A particle in a polyomino of 15 squares

· · · · A · ·
· B C D E F G
H I J K L M ·
· · N O · · ·

A to O are unit squares. Bound the lowest eigenvalue λ of the continuum −∇² in the lettered region, with ψ = 0 on its walls. Is the five-point finite-difference eigenvalue a bound here?

Bounds are rounded outwards (lower ones down, upper ones up). Gaps and percentages come from the printed bounds.

Enlarging the region lowers λ, so the enclosing 7×4 box gives λ ≥ π²(1/49 + 1/16) ≥ 0.8182. Rounding it into a disc of the same area 15 also lowers it (Faber–Krahn), so λ ≥ 2.4048²π/15 ≥ 1.211. Along a wall-to-wall chord of length ℓ, the kinetic energy is at least π²/ℓ² per unit probability. Summed over the axis-parallel chords through a point, 1/ℓ² is 1/36 + 1/9 = 5/36 in C, D, E, J, K and L; 1/36 + 1/4 = 5/18 in B, F, I and M; 1/9 + 1/4 = 13/36 in N and O; 1/36 + 1 = 37/36 in G and H; 1/9 + 1 = 10/9 in A. So λ ≥ 5π²/36 ≥ 1.370.

The inscribed 5×2 rectangle BCDEFIJKLM gives λ ≤ 29π²/100 ≤ 2.863. A better trial state mixes the normalized ground states of two rectangles, each extended by zero: u₁ on BCDEFIJKLM (5×2, level 2.863) and u₂ on CDJKNO (2×3, level 3.565). Where they overlap, (∫uᵢuⱼ, ∫∇uᵢ·∇uⱼ) is (0.597, 0.892) for u₁u₂. These are rounded to the safe side, and ψ = 5u₁ + 3u₂ has ∫ψ² ≥ 51.91 and ∫|∇ψ|² ≤ 130.42, so λ ≤ 2.513.

Hersch's method gives each shared edge its own number p, and adds p∫ψ² over that edge to the energy on one side and −p∫ψ² on the other, which changes nothing in total. Each square then separates into intervals with these Robin coefficients at their ends (∞ at walls), and λ is at least the lowest square's level. The table gives each interval's two coefficients and its ground state, with rounded constants and coordinates measured within the square, and adds up the exact levels, each rounded down.

square | x ends: ground state | y ends: ground state | level ≥
A | (∞, ∞): sin(πx) | (−2.82, ∞): sinh(2.80(1−y)) | 9.869 − 7.836 = 2.033
B | (∞, −0.74): sin(0.861x) | (−0.54, ∞): sin(1.12(1−y)) | 0.740 + 1.259 = 1.999
C | (0.74, −0.12): cos(0.662x − 0.84) | (−0.42, ∞): sin(1.25(1−y)) | 0.437 + 1.551 = 1.988
D | (0.12, 0.05): cos(0.408x − 0.29) | (−0.3, ∞): sin(1.35(1−y)) | 0.166 + 1.829 = 1.995
E | (−0.05, 1.22): cos(0.886x + 0.056) | (−0.11, 2.82): sin(1.10(1−y) + 0.37) | 0.785 + 1.208 = 1.993
F | (−1.22, 2.82): sinh(1.11(1−x) + 0.42) | (0.41, ∞): sin(1.80(1−y)) | −1.232 + 3.223 = 1.991
G | (−2.82, ∞): sinh(2.80(1−x)) | (∞, ∞): sin(πy) | −7.836 + 9.869 = 2.033
H | (∞, −2.82): sinh(2.80x) | (∞, ∞): sin(πy) | −7.836 + 9.869 = 2.033
I | (2.82, −1.29): sinh(1.20x + 0.45) | (∞, 0.54): sin(1.85y) | −1.437 + 3.438 = 2.001
J | (1.29, −0.12): sin(0.848x + 0.58) | (1.1, 0.42): cos(1.13y − 0.77) | 0.719 + 1.274 = 1.993
K | (0.12, 0.83): cos(0.887x − 0.13) | (1.2, 0.3): cos(1.10y − 0.83) | 0.786 + 1.203 = 1.989
L | (−0.83, 0.85): sinh(0.825(1−x) + 2.1) | (∞, 0.11): sin(1.64y) | −0.682 + 2.682 = 2.000
M | (−0.85, ∞): sin(0.661(1−x)) | (∞, −0.41): sin(1.26y) | 0.436 + 1.575 = 2.011
N | (∞, −0.08): sin(1.52x) | (∞, −1.1): sinh(0.553y) | 2.304 − 0.307 = 1.997
O | (0.08, ∞): sin(1.62(1−x)) | (∞, −1.2): sinh(0.790y) | 2.624 − 0.625 = 1.999

Hence λ ≥ 1.988, set by C. Subdividing tightens this. Each row below uses the optimal p on its grid for the lower bound, and Rayleigh–Ritz with piecewise biquadratic functions for the upper one. Graded parts grow as 1:3:5:… from both ends.

parts per side | numbers p | functions | lower | upper | gap/upper | time
1 | 19 | 39 | 1.994 | 2.181 | 8.6% | 10 ms
2 equal | 98 | 197 | 2.058 | 2.159 | 4.7% | 30 ms
4 equal | 436 | 873 | 2.103 | 2.150 | 2.2% | 60 ms
8 equal | 1832 | 3665 | 2.126 | 2.147 | 0.98% | 0.2 s
8 graded | 1832 | 3665 | 2.134 | 2.146 | 0.56% | 0.2 s
16 graded | 7504 | 15009 | 2.1416 | 2.1447 | 0.14% | 1.4 s

The certificate's 1.988 closes 80% of the gap between the chords' 1.370 and the upper bound 2.1447.

On a box, the five-point Laplacian always underestimates λ. On this region it gives, in floating point:

spacing | inner points | eigenvalue | verdict
1/2 | 39 | 2.2133 | too high
1/3 | 103 | 2.1972 | too high
1/4 | 197 | 2.1848 | too high
1/6 | 475 | 2.1706 | too high
1/8 | 873 | 2.1633 | too high
1/12 | 2029 | 2.1561 | too high
1/16 | 3665 | 2.1527 | too high
1/24 | 8377 | 2.1495 | too high

So it is not a lower bound here.